Exactly solvable pieces for the SU(5) Heisenberg model on the doubled body-centred cubic lattice, J = (1, 1)

SU(5) spins, each with five colours, sit on the infinite doubled body-centred cubic lattice (two copies, or layers, joined site by site). Its 3D cell has two sites (A1, A2), and A1(1,0,0) is A1 shifted by (1,0,0) cells. Each cell's nine bonds form two symmetry classes:
class 1, J₁ = 1: A1–A1(1,0,0), A1–A1(0,1,0), A1–A1(0,0,1), A1–A1(1,1,1), A2–A2(1,0,0), A2–A2(0,1,0), A2–A2(0,0,1), A2–A2(1,1,1) (in a layer, making separate nets)
class 2, J₂ = 1: A1–A2 (rungs, making dimers)
H = Σ J Pᵢⱼ counts each bond once, and Pᵢⱼ swaps two sites' colours. Bound the ground-state energy per site, e.

Let pₖ be the mean of ⟨P⟩ over class k. The classes have 4 and 1/2 bonds per site, so e = 4p₁ + (1/2)p₂. An operator inequality on a small piece, averaged over its symmetry copies, constrains p₁ and p₂ in any state. Minimizing e under such constraints gives a lower bound. A piece's sites are numbered as listed. The sum C of all swaps within a set equals Σ (column − row) over the boxes of its Young diagram, which has at most five rows, and subsets' diagrams combine by the Littlewood–Richardson rule. Diagrams are given by row lengths, in the order of the C terms.

Single bonds allow −1 ≤ p₁, p₂ ≤ 1, so e ≥ −9/2, with the optimum p = (−1, −1).

Stars.
(a) On the nine-arm star {A1, A2, A1(1,0,0), A1(−1,0,0), A1(0,1,0), A1(0,−1,0), A1(0,0,1), A1(0,0,−1), A1(1,1,1), A1(−1,−1,−1)}, P₁₂+P₁₃+P₁₄+P₁₅+P₁₆+P₁₇+P₁₈+P₁₉+P₁,₁₀ = C(1…10) − C(2…10) has minimum −4, at [3,2³,1] [3,2³] (C = −10, −6), [3,3,2,1,1] [3,3,2,1] (C = −7, −3), [4,2,2,1,1] [4,2,2,1] (C = −5, −1) and others, and next −3. Its bonds 1–3, 1–4, 1–5, 1–6, 1–7, 1–8, 1–9, 1–10 (class 1) and 1–2 (class 2) give 8p₁ + p₂ ≥ −4, which the last optimum's −9 violates.
By (a), e = (1/2)(8p₁ + p₂) ≥ −2, now at p = (−1/2, 0).

Complete multipartite pieces.
(b) On the complete bipartite graph of 2 + 4 sites {A1, A1(1,1,0), A1(1,0,0), A1(0,1,0), A1(0,0,−1), A1(1,1,1)}, P₁₃+P₁₄+P₁₅+P₁₆+P₂₃+P₂₄+P₂₅+P₂₆ = C(1…6) − C(3…6) − C(1,2) has minimum −6, at [2,1⁴] [2,1,1] [1,1] (C = −9, −2, −1), and next −4, for example at [2,2,1,1] [2,2] [1,1] (C = −5, 0, −1). Its eight bonds of class 1 give 8p₁ ≥ −6, which the last optimum's −4 satisfies.
They gain nothing, as p = (−1/2, 0) still satisfies both inequalities kept for these pieces. The other is 2p₁ + 2p₂ ≥ −4, from equal weights on the square {A1, A2(1,0,0), A2, A1(1,0,0)} (opposite corners first).

Trial states give upper bounds.
A group of n sites, antisymmetrized in n colours, has P = −1 inside. Between groups of n and m sites with s colours in common, ⟨P⟩ = s/(nm).
Colour {A1, A2} with 1,2 and {A1(0,0,1), A2(0,0,1)} with 3,4, and repeat by (1,1,0), (1,0,1) and (0,1,1). Then p₁ = 0 and p₂ = −1, so e ≤ −1/2 = −0.5.
Colour {A1, A1(0,−1,0), A1(0,0,1), A1(−1,−1,0), A1(0,−1,1)} with 1,2,3,4,5 and {A2, A2(−1,0,0), A2(0,1,0), A2(−1,0,−1), A2(0,1,1)} with 1,2,3,4,5, and repeat by (1,2,1), (1,1,−1) and (1,−1,0). Then p₁ = (12 × (−1) + 28 × 1/5)/40 = −4/25 and p₂ = 1/5, so e ≤ −27/50 = −0.54.
Random colours have e = 9/10, and the second state gains 36/25 on that.

Each row keeps the pieces above it, except in the last column. Gaps run from the exact fractions above to the −27/50 of the second state, relative to that gain.
pieces added | inequalities kept for these pieces (the strongest for each left side) | e ≥ | gap | e ≥ from these and single bonds
single bonds | 4 | −4.5000 | 275% | −4.5000
stars | 5 | −2.0000 | 101% | −2.0000
complete multipartite pieces | 2 | −2.0000 | 101% | −3.5000
The last column also rests on:
  for complete multipartite pieces, e = (1/2)p₂ + (1/2)(8p₁) ≥ −1/2 − 3 = −7/2
Of the inequalities kept in all rows together, four aren't printed above, as no bound in the table needs them.

So −2.0000 ≤ e ≤ −0.5400. With e ≤ −27/50, single bonds and the lettered inequalities force −0.625 ≤ p₁ ≤ −0.010. Separable pairs have p₁ ≥ 0, so there are entangled bonds in class 1.

With unweighted pieces alone, the bound depends on the number of colours as follows:
colours | inequalities that decide | e ≥
2 | 8p₁ + p₂ ≥ −1 (nine-arm star) | −1/2
3 | 8p₁ + p₂ ≥ −2 (nine-arm star) | −1
4 | 8p₁ + p₂ ≥ −3 (nine-arm star) | −3/2
5 | 8p₁ + p₂ ≥ −4 (nine-arm star) | −2
6 | 8p₁ + p₂ ≥ −5 (nine-arm star) | −5/2
8 | 8p₁ + p₂ ≥ −7 (nine-arm star) | −7/2